Testing the largest local energy for a linear-plus-quartic potential in three dimensions

(a) A particle in three dimensions has H = −∇² + V with V = 2r⁴ + 9r (ħ²/2m = 1). E₀ is its lowest energy. The ground state has no node, so work among radial states. Here ∇²ψ = ψ″ + 2ψ′/r, with weight r². Let φ > 0 have −φ′/φ = W, where W = 2r² + r. Prove or refute the claim E₀ ≤ sup Hφ/φ.
(b) A particle in three dimensions has H = −∇² + V with V = 2r⁴ + 9r (ħ²/2m = 1). E₀ is its lowest energy with angular momentum ℓ = 1. Writing ψ = rYf(r), with Y a spherical harmonic, makes f a radial function in 5 dimensions, with ∇²f = f″ + 4f′/r and weight r⁴. Let φ > 0 stand for f and have −φ′/φ = W, where W = 2r² + r/2. Prove or refute the claim E₀ ≤ sup Hφ/φ.
(c) A particle in three dimensions has H = −∇² + V with V = 2r⁴ + 9r (ħ²/2m = 1). E₀ is its lowest energy with angular momentum ℓ = 2. Writing ψ = r²Yf(r), with Y a spherical harmonic, makes f a radial function in 7 dimensions, with ∇²f = f″ + 6f′/r and weight r⁶. Let φ > 0 stand for f and have −φ′/φ = W, where W = 3r²/2 + r/2. Prove or refute the claim E₀ ≤ sup Hφ/φ.

Bounds are rounded outwards (lower ones down, upper ones up). Gaps and percentages come from the rounded numbers as printed.

(a) The local energy is U = Hφ/φ = V + div W − W², where div W = W′ + 2W/r. Here
  div W = 8r + 3 and W² = 4r⁴ + 4r³ + r²
  U = −2r⁴ − 4r³ − r² + 17r + 3
  27/2 − U = 2r⁴ + 4r³ + r² − 17r + 21/2 = r(r − 1)²(2r + 8) + 15(r − 5/6)² + 1/12 ≥ 0
so sup U ≤ 27/2 = 13.5. As φ = e^(−2r³/3 − r²/2) decays, its energy is an average of U, and the claim is true.

The other half of Barta's inequality, E₀ ≥ inf U, holds for any other W too, and needs no decay. With W = br + a, U = 2r⁴ − b²r² + (9 − 2ab)r + 3b − a² + 2a/r, and inf U is largest near a = 0.176 and b = 2.72. For W = 8r/3 + 5/24,
  div W = 8 + 5/(12r) and W² = 64r²/9 + 10r/9 + 25/576
  U = 2r⁴ − 64r²/9 + 71r/9 + 4583/576 + 5/(12r)
  r(U − 331/30) = 2r⁵ − 64r³/9 + 71r²/9 − 8861r/2880 + 5/12 = (r − 5/6)²[(r − 1/3)²(2r + 9/2) + (1/6)(r − 1/2)²] + (1/8)(r − 11/20)² + 43r/5184 + 233/86400 ≥ 0
so E₀ ≥ 331/30 > 11.033.

Upper bound. The state ψ = e^(−a²r²/2) has ⟨rⁿ⁺²⟩/⟨rⁿ⟩ = (n + 3)/(2a²) and ⟨r⟩ = 2/(√π·a), and kinetic energy 3a²/2. So ⟨H⟩ = 3a²/2 + 15/(2a⁴) + 18/(√π·a), which has a minimum near a = 1.74, and a = 5/3 gives E₀ ≤ 25/6 + 243/250 + 54/(5√π) < 11.232.

So 11.033 ≤ E₀ ≤ 11.232, a gap of 1.8% of the zero-point energy. Numerically (uncertified) E₀ ≈ 11.1936. On the same scale the lower bound misses it by 1.4%, and the upper bounds 13.500 and 11.232 by 21% and 0.34%.

(b) The local energy is U = Hφ/φ = V + div W − W², where div W = W′ + 4W/r. Here
  div W = 12r + 5/2 and W² = 4r⁴ + 2r³ + r²/4
  U = −2r⁴ − 2r³ − r²/4 + 21r + 5/2
  99/5 − U = 2r⁴ + 2r³ + r²/4 − 21r + 173/10 = 2(r² + r/2 − 15/8)² + (29/4)(r − 69/58)² + 37/4640 ≥ 0
so sup U ≤ 99/5 = 19.8. As φ = e^(−2r³/3 − r²/4) decays, its energy is an average of U, and the claim is true.

With W = br + a/r, U = 2r⁴ − b²r² + 9r + 5b − 2ab + (3a − a²)/r², and inf U is largest near a = 0.0232 and b = 2.89. For W = 29r/10 + 1/(40r),
  div W = 29/2 + 3/(40r²) and W² = 841r²/100 + 29/200 + 1/(1600r²)
  U = 2r⁴ − 841r²/100 + 9r + 2871/200 + 119/(1600r²)
  r²(U − 17) = 2r⁶ − 841r⁴/100 + 9r³ − 529r²/200 + 119/1600 = (r − 1)²[(r − 1/3)²(2r² + 16r/3 + 1071/1600) + 581r²/2400 + 13r/5400] + 19r⁴/1600 + 3r³/400 ≥ 0
so E₀ ≥ 17.

Upper bound. The state f = e^(−a²r²/2) has ⟨rⁿ⁺²⟩/⟨rⁿ⟩ = (n + 5)/(2a²) and ⟨r⟩ = 8/(3√π·a), and kinetic energy 5a²/2. So ⟨H⟩ = 5a²/2 + 35/(2a⁴) + 24/(√π·a), which has a minimum near a = 1.75, and a = 5/3 gives E₀ ≤ 125/18 + 567/250 + 72/(5√π) < 17.34.

So 17.00 ≤ E₀ ≤ 17.34, a gap of 2.0% of the height above the bottom of the well. Numerically (uncertified) E₀ ≈ 17.252. On the same scale the lower bound misses it by 1.5%, and the upper bounds 19.80 and 17.34 by 15% and 0.51%.

(c) The local energy is U = Hφ/φ = V + div W − W², where div W = W′ + 6W/r. Here
  div W = 12r + 7/2 and W² = 9r⁴/4 + 3r³/2 + r²/4
  U = −r⁴/4 − 3r³/2 − r²/4 + 21r + 7/2
  233/8 − U = r⁴/4 + 3r³/2 + r²/4 − 21r + 205/8 = (1/4)(r² + 3r − 17/2)² + (9/4)(r − 11/6)² ≥ 0
so sup U ≤ 233/8 < 29.13. As φ = e^(−r³/2 − r²/4) decays, its energy is an average of U, and the claim is true.

With W = ar, U = 2r⁴ − a²r² + 9r + 7a, and inf U is largest near a = 3.21. For W = 16r/5,
  div W = 112/5 and W² = 256r²/25
  U = 2r⁴ − 256r²/25 + 9r + 112/5
  U − 112/5 = 2r⁴ − 256r²/25 + 9r = 2r²(r − 4/3)² + (16/3)r(r − 97/75)² + 1331r/16875 ≥ 0
so E₀ ≥ 112/5 = 22.4.

Upper bound. The state f = e^(−a²r²/2) has ⟨rⁿ⁺²⟩/⟨rⁿ⟩ = (n + 7)/(2a²) and ⟨r⟩ = 16/(5√π·a), and kinetic energy 7a²/2. So ⟨H⟩ = 7a²/2 + 63/(2a⁴) + 144/(5√π·a), which has a minimum near a = 1.77, and a = 5/3 gives E₀ ≤ 175/18 + 5103/1250 + 432/(25√π) < 23.56.

So 22.40 ≤ E₀ ≤ 23.56, a gap of 5.0% of the height above the bottom of the well. Numerically (uncertified) E₀ ≈ 23.336. On the same scale the lower bound misses it by 4.0%, and the upper bounds 29.13 and 23.56 by 25% and 0.96%.